Anticommutation bounds for Ising bonds with mixed axes on an elongated triangular bipyramid

With Pauli matrices X, Y, Z on 8 sites, H is the sum of
−XᵢXⱼ on i–j = 1–4, 2–3, 4–6, 4–8
−ZᵢZⱼ on i–j = 1–7, 2–5, 2–7, 5–6, 5–8
−YᵢYⱼ on i–j = 1–2, 1–3, 3–6, 3–7, 4–5, 6–8
Bound its lowest eigenvalue E₀.

Bounds, including those on the stars' eigenvalues, are rounded outwards (lower ones down, upper ones up). Percentages come from the printed bounds.

The 15 terms alone give E₀ ≥ −15×1 = −15. If strings P anticommute in pairs, (Σ cP)² = Σ c². Split H into such groups, and add up their minima:
  −X₁X₄ − Z₁Z₇ − Y₁Y₃ ≥ −√3
  −X₂X₃ − Z₂Z₇ − Y₃Y₇ ≥ −√3
  −X₄X₆ − Z₅Z₆ − Y₆Y₈ ≥ −√3
  −X₄X₈ − Z₅Z₈ − Y₄Y₅ ≥ −√3
  −Z₂Z₅ − Y₁Y₂ ≥ −√2
  −Y₃Y₆ ≥ −1
So E₀ ≥ −4×√3 − √2 − 1 ≥ −9.343.

Halving some terms between two groups does better:
  −X₁X₄ − Z₁Z₇ − Y₁Y₃ ≥ −√3
  −0.5X₂X₃ − Z₂Z₅ − Y₁Y₂ ≥ −1.5
  −0.5X₂X₃ − Z₂Z₇ − Y₃Y₇ ≥ −1.5
  −X₄X₆ − Z₅Z₆ − Y₃Y₆ ≥ −√3
  −0.5X₄X₈ − 0.5Z₅Z₈ − Y₄Y₅ ≥ −√1.5
  −0.5X₄X₈ − 0.5Z₅Z₈ − Y₆Y₈ ≥ −√1.5
So E₀ ≥ −2×√3 − 2×1.5 − 2×√1.5 ≥ −8.914.

Or split H into stars, each with half of each of one site's bonds. Their lowest eigenvalues are at least −1.225 for {1,2,6}, −1.582 for {3,4,5}, −1.119 for {7} and −0.867 for {8}, so E₀ ≥ −10.407.

From above, take a stabilizer state with Y₁Y₂ = Y₁Y₃ = Y₃Y₆ = Y₃Y₇ = Y₄Y₅ = Y₆Y₈ = +1. The other 9 terms average 0, as each anticommutes with one of these (X₁X₄ with Y₁Y₂, X₂X₃ with Y₁Y₂, X₄X₆ with Y₃Y₆, X₄X₈ with Y₄Y₅, Z₁Z₇ with Y₁Y₂, Z₂Z₅ with Y₁Y₂, Z₂Z₇ with Y₁Y₂, Z₅Z₆ with Y₃Y₆, …). So E₀ ≤ −6×1 = −6.

Diagonalization certifies −8.20473 ≤ E₀ ≤ −8.20472. Relative to that upper bound, the groups are 8.6% off, the stars 27% and the stabilizer state 27%. A moment bound minimizes ⟨H⟩ requiring only ⟨O†O⟩ ≥ 0, for O in the span of 1 and:
  the 24 single Paulis (58 moments after symmetry): no gain over −15
  the 15 terms, knowing only which anticommute (Lovász): E₀ ≥ −8.841, 7.8% off
  the terms, with their true products (91 moments): E₀ ≥ −8.841, 7.8% off
  + all strings on a site or bond (638 moments, 0.2 s): E₀ ≥ −8.478, 3.3% off
  + products of touching terms (845 moments, 0.5 s): E₀ ≥ −8.242, 0.45% off
  + products of any two terms (1370 moments, 2 s): E₀ ≥ −8.20473, <0.001% off

Uncertified means of each type of term:
term | Lovász | last relaxation | a ground state
XX | 0.471 | 0.461 | 0.461
ZZ | 0.576 | 0.542 | 0.542
YY | 0.680 | 0.608 | 0.608